Barta bounds for the 6hφ level of He⁺ beside an antiproton at R = 25

An electron in ℝ³ has H = −½Δ − 2/r_A + 1/r_B in atomic units, with A and B fixed 25 apart. With ξ = (r_A+r_B)/25 and η = (r_B−r_A)/25, 6hφ is ρ³e^(3iφ)f(ξ)g(η), in cylindrical ρ and φ, where f has no node and g has 2 nodes. We enclose its energy E without any integral.

Bounds are rounded outwards (lower ones down, upper ones up). Gaps come from the printed bounds.

For E = −(2/625)p², 2r_Ar_B(H−E) acts on fg as the sum of
X = −(ξ²−1)∂² − 8ξ∂ + p²(ξ²−1) − 25ξ and Y = −(1−η²)∂² + 8η∂ + p²(1−η²) − 75η.
X's lowest eigenvalue α and Y's third β grow with p and cancel at 6hφ, so α + β ≥ 0 at some p proves E ≥ −(2/625)p². Barta's inequality, applied between the nodes, keeps them within the ranges of Xf/f and Yg/g for trial functions with the right numbers of nodes. These ratios have poles unless Xf and Yg vanish at the nodes.

From below, take p = 2.4715, t = (ξ−1)/(ξ+1) in [0,1), and f = (ξ+1)^(1.0577) e^(−2.4715ξ)h(t). Then Xf/f has the term (4.943×5.0577 − 25)ξ ≥ 0.0002111, and the rest is −9.4590 − 4.2918t − [t(1−t)²h″ + (4 − 9.7706t − 4.1154t²)h′]/h. Put h = exp(∫v dt) with v = 0.3352. That makes the rest
−10.7998 − 1.1291t + 1.6042t² − 0.1124t³,
whose turning and end values are −10.7998 at t = 0, −11.0037 at 0.37 and −10.4371 at 1. Adding the ξ term's 0.0002111, α ≥ −11.004.
Put g = (η−0.4296)(η−0.7726)exp(∫v dη) with v = ℓ + (η−0.4296)(η−0.7726)(0.4087 − 0.167η), where ℓ ≈ 5.3627 − 0.7914η has the least degree that makes Yg vanish at 0.4296 and 0.7726. Then Yg/g = 6.1083 − 75η − 6.1083η² − (1−η²)(28.8941 − 13.4961η + 7.9917η² − 3.4675η³ + 0.8184η⁴ − 0.2036η⁵ + 0.0279η⁶) + 8η(5.4984 − 1.3381η + 0.6095η² − 0.167η³) − (−33.8054 − 17.5119η + 3.4801η² − 2.0363η³ + 0.668η⁴), the last bracket coming from differentiating the factor (η−0.4296)(η−0.7726). That is
11.0196 − 0.0050η + 0.6090η² − 3.1165η³ + 5.1694η⁴ − 3.2640η⁵ + 0.7905η⁶ − 0.2036η⁷ + 0.0279η⁸,
whose turning and end values are 24.2053 at η = −1, 11.0196 at 0.004, 11.0253 at 0.21, 11.0102 at 0.57, 11.0359 at 0.92 and 11.0274 at 1. So β ≥ 11.010, α + β ≥ 0.006, and E ≥ −(2/625)(2.4715)² ≥ −0.019547. Here and below, coefficients are shown rounded, but each step and value uses the exact ones.

From above, take p = 2.45, and f = (ξ+1)^(1.102) e^(−2.45ξ)h(t). Then Xf/f has the term (4.9×5.102 − 25)ξ ≤ −0.0002, and the rest is −9.8078 − 4.5204t − [t(1−t)²h″ + (4 − 9.596t − 4.204t²)h′]/h. Put h = exp(∫v dt) with v = 0.3276. That makes the rest
−11.1182 − 1.4841t + 1.5919t² − 0.1073t³,
whose turning and end values are −11.1182 at t = 0, −11.4758 at 0.49 and −11.1177 at 1. Adding the ξ term's −0.0002, α ≤ −11.117.
Put g = (η−0.4297)(η−0.7726)exp(∫v dη) with v = ℓ + (η−0.4297)(η−0.7726)(0.5597 − 0.6582η), where ℓ ≈ 5.3675 − 0.7986η has the least degree that makes Yg vanish at 0.4297 and 0.7726. Then Yg/g = 6.0025 − 75η − 6.0025η² − (1−η²)(29.1492 − 16.0688η + 15.8874η² − 11.8771η³ + 4.0501η⁴ − 1.7785η⁵ + 0.4332η⁶) + 8η(5.5533 − 1.6901η + 1.3511η² − 0.6582η³) − (−34.1987 − 15.7281η + 1.9075η² − 3.8215η³ + 2.6328η⁴)
= 11.0520 + 1.2234η − 8.1687η² + 10.4383η³ + 3.9388η⁴ − 10.0986η⁵ + 3.6169η⁶ − 1.7785η⁷ + 0.4332η⁸,
whose turning and end values are 11.0877 at η = −1, 5.7012 at −0.76, 11.1037 at 0.09, 10.8978 at 0.47, 11.1001 at 0.81 and 10.6569 at 1. So β ≤ 11.104, α + β ≤ −0.013, and E ≤ −(2/625)(2.45)² ≤ −0.01920.

At p = 2.4715, α's floor −11.004 becomes −13.76 without the coefficient 0.3352. At p = 2.4715, β's floor 11.010 becomes 0.79 with the node 0.4296 at 0.3796, −79.60 with the node 0.4296 at 0.4796, −155.81 with the node 0.7726 at 0.7226, −14.39 with the node 0.7726 at 0.8226, 10.51 without the coefficient 0.4087 and 10.960 without the coefficient −0.167. Without (ξ+1)^(1.0577), Xf/f would fall like −5.228ξ and give no bound.

Tuning p, the nodes and the polynomials in the two exponents, of the listed degrees in t and η, gives these bounds on E. It starts from a fit to the finite-difference results below. The slack is how far the floors lie under α and β at the true p.
degrees | lower | upper | gap/(−E) | slack under α, β | time
0, 2 | −0.0213 | −0.0147 | 34% | 3, 0.4 | 80 ms
0, 3 | −0.0211 | −0.0175 | 18% | 3, 0.06 | 80 ms
1, 4 | −0.01954 | −0.01921 | 1.7% | 0.02, 0.02 | 0.1 s
1, 5 | −0.01953 | −0.01928 | 1.3% | 0.02, 0.004 | 0.1 s
2, 6 | −0.0195195 | −0.0195097 | 0.050% | 0.003, 0.001 | 0.1 s
3, 8 | −0.01951666 | −0.01951598 | 0.0035% | 4×10⁻⁵, 0.0001 | 0.2 s
4, 10 | −0.019516574 | −0.019516516 | 0.00030% | 6×10⁻⁶, 2×10⁻⁵ | 0.4 s

Finite differences, uncertified, give E ≈ −0.0195166 and α = −β ≈ −11.03, with g vanishing at η ≈ 0.430 and 0.773.